Density-matrix bounds for trisulfane (HSSSH) as S2–S1–H1 bends, (4e, 4o)

The model geometry is C2, with these bond lengths in Å: S1–S2, S2–S3 2.07; S1–H1, S3–H2 1.35. Angles: S3–S2–S1 107°, H1–S1–S2 98°. Dihedral: S3–S2–S1–H1 86°. From there the angle S2–S1–H1 is set to θ = 75°, 90°, 105°, 120°, 135°, 150° and 165°, the two arms turning rigidly. At each point H is the Coulomb Hamiltonian of 4 electrons in the 4 natural orbitals of a singlet CASSCF/cc-pVDZ solution, with 23 inner orbitals kept full. This finite model is defined by its integrals in double precision, and its lower bounds say nothing about the continuum.

Orbitals at 105° (main atomic weights):
1: σ(S1–H1); S1 3p 54%, H1 1s 41%
2: σ(S1–S2); S2 3p 48%, S1 3p 46%
3: σ*(S1–S2); S2 3p 37%, S1 3p 34%
4: σ*(S1–H1); H1 1s 44%, S1 3p 42%

E(θ) is H's lowest singlet eigenvalue, in millihartree (mEh) from −1193.754 hartree. The correlation energy will mean its depth below the restricted Hartree–Fock solution of H that is reached from Φ, the closed-shell determinant of these orbitals with most weight in that state. How do the lower bounds hold up along this path, and do MP2 or coupled cluster fall below them?

Energy bounds are rounded outwards (lower ones down, upper ones up), and MP2, CCSD and CCSD(T) energies towards E. The bounds' gaps, and the percentages that follow, come from the printed numbers, and are rounded up where marked ≤.

⟨H⟩ is linear in the one- and two-electron density matrices (the moments), so its minimum under conditions that every state obeys is a lower bound, here certified in interval arithmetic. The minimizing moments are called the optimum. With annihilators a, occupations n = a†a and their total N, ⟨B†B⟩ ≥ 0 for any linear combination B of monomials aa (D), a†a† (Q) or a†a (G). For aaa (T1) or a†aa (T2), the three-electron terms cancel in ⟨B†B + BB†⟩ ≥ 0. The moments are spin-invariant, and obey the sum rules ⟨X(N − 4)⟩ = ⟨XS_z⟩ = 0 for X = 1 or a†a.

Full CI gives the trial state Ψ, which is numerically exact, so the gaps below are the lower bounds' own slack.
θ | natural occupations | weight of Φ | correlation energy | E ≤
75° | 1.97 1.97 0.04 0.02 | 0.97 | 33.9 | −16.103
90° | 1.98 1.97 0.03 0.02 | 0.97 | 31.9 | −31.359
105° | 1.98 1.97 0.03 0.02 | 0.97 | 31.2 | −31.714
120° | 1.98 1.97 0.03 0.02 | 0.97 | 31.9 | −19.570
135° | 1.97 1.96 0.04 0.02 | 0.97 | 33.9 | 2.919
150° | 1.97 1.96 0.05 0.02 | 0.96 | 36.6 | 33.675
165° | 1.97 1.95 0.06 0.02 | 0.96 | 38.9 | 69.554

Lower bounds, with each gap as a share of the correlation energy:
θ | DQ | DQG | DQG+T1 | DQG+T1+T2
75° | −54.9 (114%) | −16.996 (2.6%) | −16.156 (0.16%) | −16.106 (0.0088%)
90° | −60.4 (91%) | −32.256 (2.8%) | −31.391 (0.10%) | −31.363 (0.013%)
105° | −56.3 (79%) | −32.444 (2.3%) | −31.732 (0.058%) | −31.715 (≤ 0.0033%)
120° | −42.2 (71%) | −20.142 (1.8%) | −19.582 (0.038%) | −19.571 (≤ 0.0032%)
135° | −19.5 (66%) | 2.414 (1.5%) | 2.906 (0.038%) | 2.918 (≤ 0.0030%)
150° | 10.2 (64%) | 33.144 (1.5%) | 33.659 (0.044%) | 33.674 (≤ 0.0028%)
165° | 41.9 (71%) | 68.890 (1.7%) | 69.535 (0.049%) | 69.553 (≤ 0.0026%)
mean seconds | 0.03 | 0.06 | 0.08 | 0.2

Next is the DQG optimum, uncertified. An eigenvalue is the least value of a condition's mean square over B with coefficients of norm 1 (– if above −10⁻⁵).
θ | DQG gap | largest difference from Ψ's occupations | T1 eigenvalue | T2 eigenvalue | gap closed by T1
75° | 0.893 | 0.0020 | −0.0015 | −0.0027 | 94%
90° | 0.897 | 0.0012 | −0.0016 | −0.0029 | 96%
105° | 0.730 | 0.0015 | −0.0015 | −0.0027 | 98%
120° | 0.572 | 0.0012 | −0.0011 | −0.0019 | 98%
135° | 0.505 | 0.0008 | −0.00097 | −0.0014 | 97%
150° | 0.531 | 0.0012 | −0.0012 | −0.0016 | 97%
165° | 0.664 | 0.0012 | −0.0014 | −0.0020 | 97%

At 90°, where the DQG gap is largest in mEh, Ψ has the leading weights |2200⟩ 0.973, |2020⟩ 0.012, |0202⟩ 0.0085 (digits are occupations of that point's natural orbitals, in order). The DQG optimum violates T1, for example on orbitals 1 [σ(S1–H1)], 2 [σ(S1–S2)] and 4 [σ*(S1–H1)]. Take B₁ = a₄↑a₂↓a₂↑ and B₂ = a₄↑a₁↓a₁↑ (braces are anticommutators).
rounded mean of | Ψ | DQG
{B₁†, B₁} = n₂↑n₂↓n₄↑ + (1−n₂↑)(1−n₂↓)(1−n₄↑) = 1 − n₂↑ − n₂↓ − n₄↑ + n₂↑n₂↓ + n₂↑n₄↑ + n₂↓n₄↑ | 0.0204 | 0.0206
{B₂†, B₂} = n₁↑n₁↓n₄↑ + (1−n₁↑)(1−n₁↓)(1−n₄↑) | 0.0006 | 0.0007
{B₁†, B₂} = [n₄↑ + (1−n₄↑)]a†₂↑a†₂↓a₁↓a₁↑ = a†₂↑a†₂↓a₁↓a₁↑ | 0.0033 | 0.0054
In the last column the cross term's size exceeds the Cauchy–Schwarz limit √(0.0206×0.0007) = 0.0038. For B = B₁ − 3B₂, ⟨B†B + BB†⟩ = 0.0206 + 9×0.0007 − 6×0.0054 = −0.0055, against 0.0060 in Ψ. Alone, this 2×2 block gives E ≥ −32.129, closing 14% of the gap.

At 105°, Ψ has the leading weights |2200⟩ 0.974, |2020⟩ 0.011, |0202⟩ 0.0064. The DQG optimum violates T1, for example on orbitals 1 [σ(S1–H1)], 2 [σ(S1–S2)], 3 [σ*(S1–S2)] and 4 [σ*(S1–H1)]. Take B₁ = a₄↓a₄↑a₂↑, B₂ = a₃↓a₃↑a₂↑ and B₃ = a₄↑a₃↓a₁↑.
rounded mean of | Ψ | DQG
{B₁†, B₁} = n₂↑n₄↑n₄↓ + (1−n₂↑)(1−n₄↑)(1−n₄↓) = 1 − n₂↑ − n₄↑ − n₄↓ + n₂↑n₄↑ + n₂↑n₄↓ + n₄↑n₄↓ | 0.0179 | 0.0177
{B₂†, B₂} = n₂↑n₃↑n₃↓ + (1−n₂↑)(1−n₃↑)(1−n₃↓) | 0.0021 | 0.0028
{B₃†, B₃} = n₁↑n₃↓n₄↑ + (1−n₁↑)(1−n₃↓)(1−n₄↑) | 0.0027 | 0.0018
{B₁†, B₂} = [n₂↑ + (1−n₂↑)]a†₄↑a†₄↓a₃↓a₃↑ = a†₄↑a†₄↓a₃↓a₃↑ | 0.0034 | 0.0053
{B₁†, B₃} = −[n₄↑ + (1−n₄↑)]a†₂↑a†₄↓a₃↓a₁↑ = −a†₂↑a†₄↓a₃↓a₁↑ | 0.0006 | 0.0018
{B₂†, B₃} = −[n₃↓ + (1−n₃↓)]a†₂↑a†₃↑a₄↑a₁↑ = −a†₂↑a†₃↑a₄↑a₁↑ | −0.0018 | −0.0020
For B = B₁ − 2B₂ − 2B₃, the last column gives ⟨B†B + BB†⟩ = 0.0177 + 4×0.0028 + 4×0.0018 − 4×0.0053 − 4×0.0018 − 8×0.0020 = −0.0083, against 0.0067 in Ψ. Alone, this 3×3 block gives E ≥ −32.075, closing 51% of the gap.

At 165°, Ψ has the leading weights |2200⟩ 0.960, |2020⟩ 0.020, |0220⟩ 0.0065. The DQG optimum violates T1, for example on orbitals 1 [σ(S1–H1)], 2 [σ(S1–S2)] and 3, 4 [σ*(S1–S2, S1–H1)]. Take B₁ = a₃↓a₃↑a₂↑, B₂ = a₄↑a₃↓a₂↑ and B₃ = a₃↑a₂↑a₁↓.
rounded mean of | Ψ | DQG
{B₁†, B₁} = n₂↑n₃↑n₃↓ + (1−n₂↑)(1−n₃↑)(1−n₃↓) = 1 − n₂↑ − n₃↑ − n₃↓ + n₂↑n₃↑ + n₂↑n₃↓ + n₃↑n₃↓ | 0.00706 | 0.00752
{B₂†, B₂} = n₂↑n₃↓n₄↑ + (1−n₂↑)(1−n₃↓)(1−n₄↑) | 0.00546 | 0.00499
{B₃†, B₃} = n₁↓n₂↑n₃↑ + (1−n₁↓)(1−n₂↑)(1−n₃↑) | 0.00009 | 0.00008
{B₁†, B₂} = −[n₂↑n₃↓ − (1−n₂↑)(1−n₃↓)]a†₃↑a₄↑ = (1 − n₂↑ − n₃↓)a†₃↑a₄↑ | 0.00538 | 0.00556
{B₁†, B₃} = [n₂↑n₃↑ − (1−n₂↑)(1−n₃↑)]a†₃↓a₁↓ = −(1 − n₂↑ − n₃↑)a†₃↓a₁↓ | 0.00007 | −0.00020
{B₂†, B₃} = −[n₂↑ + (1−n₂↑)]a†₃↓a†₄↑a₃↑a₁↓ = −a†₃↓a†₄↑a₃↑a₁↓ | 0.00014 | 0.00070
For B = B₁ − B₂ + 2B₃, the last column gives ⟨B†B + BB†⟩ = 0.00752 + 0.00499 + 4×0.00008 − 2×0.00556 − 4×0.00020 − 4×0.00070 = −0.00189, against 0.00184 in Ψ. Alone, this 3×3 block gives E ≥ 68.951, closing 9.2% of the gap.

MP2, CCSD (iterated from the CISD amplitudes) and CCSD(T) are floating-point values for the same H, on the restricted Hartree–Fock solution that Φ relaxes to.
θ | HOMO–LUMO gap (hartree) | MP2 | CCSD | CCSD(T)
75° | 0.72 | −4.5 | −16.073 | −16.080
90° | 0.79 | −20.1 | −31.340 | −31.347
105° | 0.81 | −20.6 | −31.693 | −31.703
120° | 0.79 | −8.1 | −19.538 | −19.555
135° | 0.73 | 15.4 | 2.966 | 2.941
150° | 0.66 | 47.4 | 33.746 | 33.707
165° | 0.61 | 84.1 | 69.657 | 69.604
All the values shown lie above the upper bounds, and so above E.

One point's lower bound and another's upper bound enclose E(165°) − E(105°), which the trial energies put at 101.268.
conditions | at least | at most | width over that
DQG | 68.890 − (−31.714) = 100.604 | 69.554 − (−32.444) = 101.998 | 1.4%
DQG+T1 | 69.535 − (−31.714) = 101.249 | 69.554 − (−31.732) = 101.286 | 0.037%
DQG+T1+T2 | 69.553 − (−31.714) = 101.267 | 69.554 − (−31.715) = 101.269 | 0.0020%
DQG+T1 proves that 105° is the lowest of these points in this orbital space, whereas DQG cannot rule out 90°.